A particle in a floor plan of 14 rectangles

· · A B · ·
· · C D E ·
F G H I J K
L M · N · ·

The columns are 2, 1, 3, 2, 2 and 2 wide, and the rows, from the top, 2, 4, 1 and 1 high. Bound the lowest eigenvalue λ of the continuum −∇² in the lettered region, with ψ = 0 on its walls. Where is the coarse lower bound's slack?

Bounds are rounded outwards (lower ones down, upper ones up). Gaps come from the printed bounds.

Enlarging the region lowers λ, so the enclosing 12×8 box gives λ ≥ π²(1/144 + 1/64) ≥ 0.2227. Rounding it into a disc of the same area 55 also lowers it (Faber–Krahn), so λ ≥ 2.4048²π/55 ≥ 0.3303. Along a wall-to-wall chord of length ℓ, the kinetic energy is at least π²/ℓ² per unit probability. Summed over the axis-parallel chords through a point, 1/ℓ² is 1/144 + 1/64 = 13/576 in I; 1/144 + 1/49 = 193/7056 in H; 1/64 + 1/49 = 113/3136 in D; 1/49 + 1/49 = 2/49 in C; 1/144 + 1/25 = 169/3600 in J; 1/64 + 1/25 = 89/1600 in B; and no less in A, E, F, G, K, L, M and N. So λ ≥ 13π²/576 ≥ 0.2227.

The inscribed 5×7 rectangle ABCDHI gives λ ≤ 74π²/1225 ≤ 0.5963. A better trial state mixes the normalized ground states of two rectangles, each extended by zero: u₁ on ABCDHI (5×7, level 0.5963) and u₂ on CDEHIJ (7×5, level 0.5963). Where they overlap, (∫uᵢuⱼ, ∫∇uᵢ·∇uⱼ) is (0.737, 0.298) for u₁u₂. These are rounded to the safe side, and ψ = u₁ + u₂ has ∫ψ² ≥ 3.474 and ∫|∇ψ|² ≤ 1.7886, so λ ≤ 0.5149.

Hersch's method gives each shared edge its own number p, and adds p∫ψ² over that edge to the energy on one side and −p∫ψ² on the other, which changes nothing in total. Each rectangle then separates into intervals with these Robin coefficients at their ends (∞ at walls), and λ is at least the lowest rectangle's level. The table gives each interval's two coefficients and its ground state, with rounded constants and coordinates measured within the rectangle, and adds up the exact levels, each rounded down.

rectangle | x ends: ground state | y ends: ground state | level ≥
A | (∞, 0): sin(πx/6) | (−0.39, ∞): sin(0.397(2−y)) | 0.274 + 0.157 = 0.431
B | (0, ∞): cos(πx/4) | (−0.62, ∞): sinh(0.435(2−y)) | 0.616 − 0.189 = 0.427
C | (∞, −0.06): sin(0.482x) | (0.8, 0.39): sin(0.445y + 0.51) | 0.232 + 0.198 = 0.430
D | (0.06, 0.46): cos(0.459x − 0.13) | (0.62, 0.62): cos(0.464y − 0.93) | 0.210 + 0.215 = 0.425
E | (−0.46, ∞): sin(0.243(2−x)) | (0.76, ∞): sin(0.615(4−y)) | 0.059 + 0.378 = 0.437
F | (∞, −1.07): sinh(1.04x) | (−0.44, ∞): sin(1.23(1−y)) | −1.075 + 1.503 = 0.428
G | (1.07, −2.21): cosh(2.23x + 0.52) | (2.18, ∞): sin(2.32(1−y)) | −4.965 + 5.401 = 0.436
H | (2.21, −0.44): sinh(0.381x + 0.17) | (∞, −0.8): sin(0.759y) | −0.146 + 0.576 = 0.430
I | (0.44, 0.61): cos(0.664x − 0.59) | (1.6, −0.62): sinh(0.0951y + 0.060) | 0.440 − 0.010 = 0.430
J | (−0.61, 3.07): sinh(0.503(2−x) + 0.17) | (∞, −0.76): sin(0.828y) | −0.254 + 0.686 = 0.432
K | (−3.07, ∞): sinh(3.07(2−x)) | (∞, ∞): sin(πy) | −9.425 + 9.869 = 0.444
L | (∞, −1.69): sinh(1.69x) | (∞, 0.44): sin(1.81y) | −2.843 + 3.273 = 0.430
M | (1.69, ∞): sin(2.22(1−x)) | (∞, −2.18): sinh(2.12y) | 4.933 − 4.486 = 0.447
N | (∞, ∞): sin(πx/2) | (∞, −1.6): sinh(1.43y) | 2.467 − 2.031 = 0.436

Hence λ ≥ 0.425, set by D. Subdividing tightens this. Each row below uses the optimal p on its grid for the lower bound, and Rayleigh–Ritz with piecewise biquadratic functions for the upper one. Graded parts grow as 1:3:5:… from both ends.

parts per side | numbers p | functions | lower | upper | gap/upper | time
1 | 17 | 35 | 0.429 | 0.455 | 5.7% | 5 ms
2 equal | 90 | 181 | 0.436 | 0.451 | 3.3% | 10 ms
4 equal | 404 | 809 | 0.4423 | 0.4495 | 1.6% | 30 ms
8 equal | 1704 | 3409 | 0.4456 | 0.4489 | 0.74% | 0.1 s
8 graded | 1704 | 3409 | 0.4470 | 0.4486 | 0.36% | 0.1 s
16 graded | 6992 | 13985 | 0.44804 | 0.44849 | 0.10% | 0.6 s

The certificate's 0.425 closes 80% of the gap between Faber–Krahn's 0.3303 and the upper bound 0.44849.

With undivided rectangles, the best p makes all 14 levels equal, and their Lagrange multipliers act as probabilities. On the best trial state the 14 inequalities have a total slack of 0.44849 − 0.429 ≈ 0.019. The shares, uncertified, are:

rectangle | multiplier | trial probability | slack
D | 43.6% | 43.3% | 54.0%
C | 35.3% | 37.6% | 4.0%
E | 8.8% | 8.0% | 11.1%
A | 4.8% | 4.4% | 0.4%
B | 3.2% | 2.8% | 6.1%
I | 2.6% | 2.3% | 16.9%
H | 1.0% | 1.1% | 3.3%
J | 0.5% | 0.4% | 1.5%
N | 0.2% | 0.1% | 2.4%
the other five together | <0.1% | <0.1% | 0.3%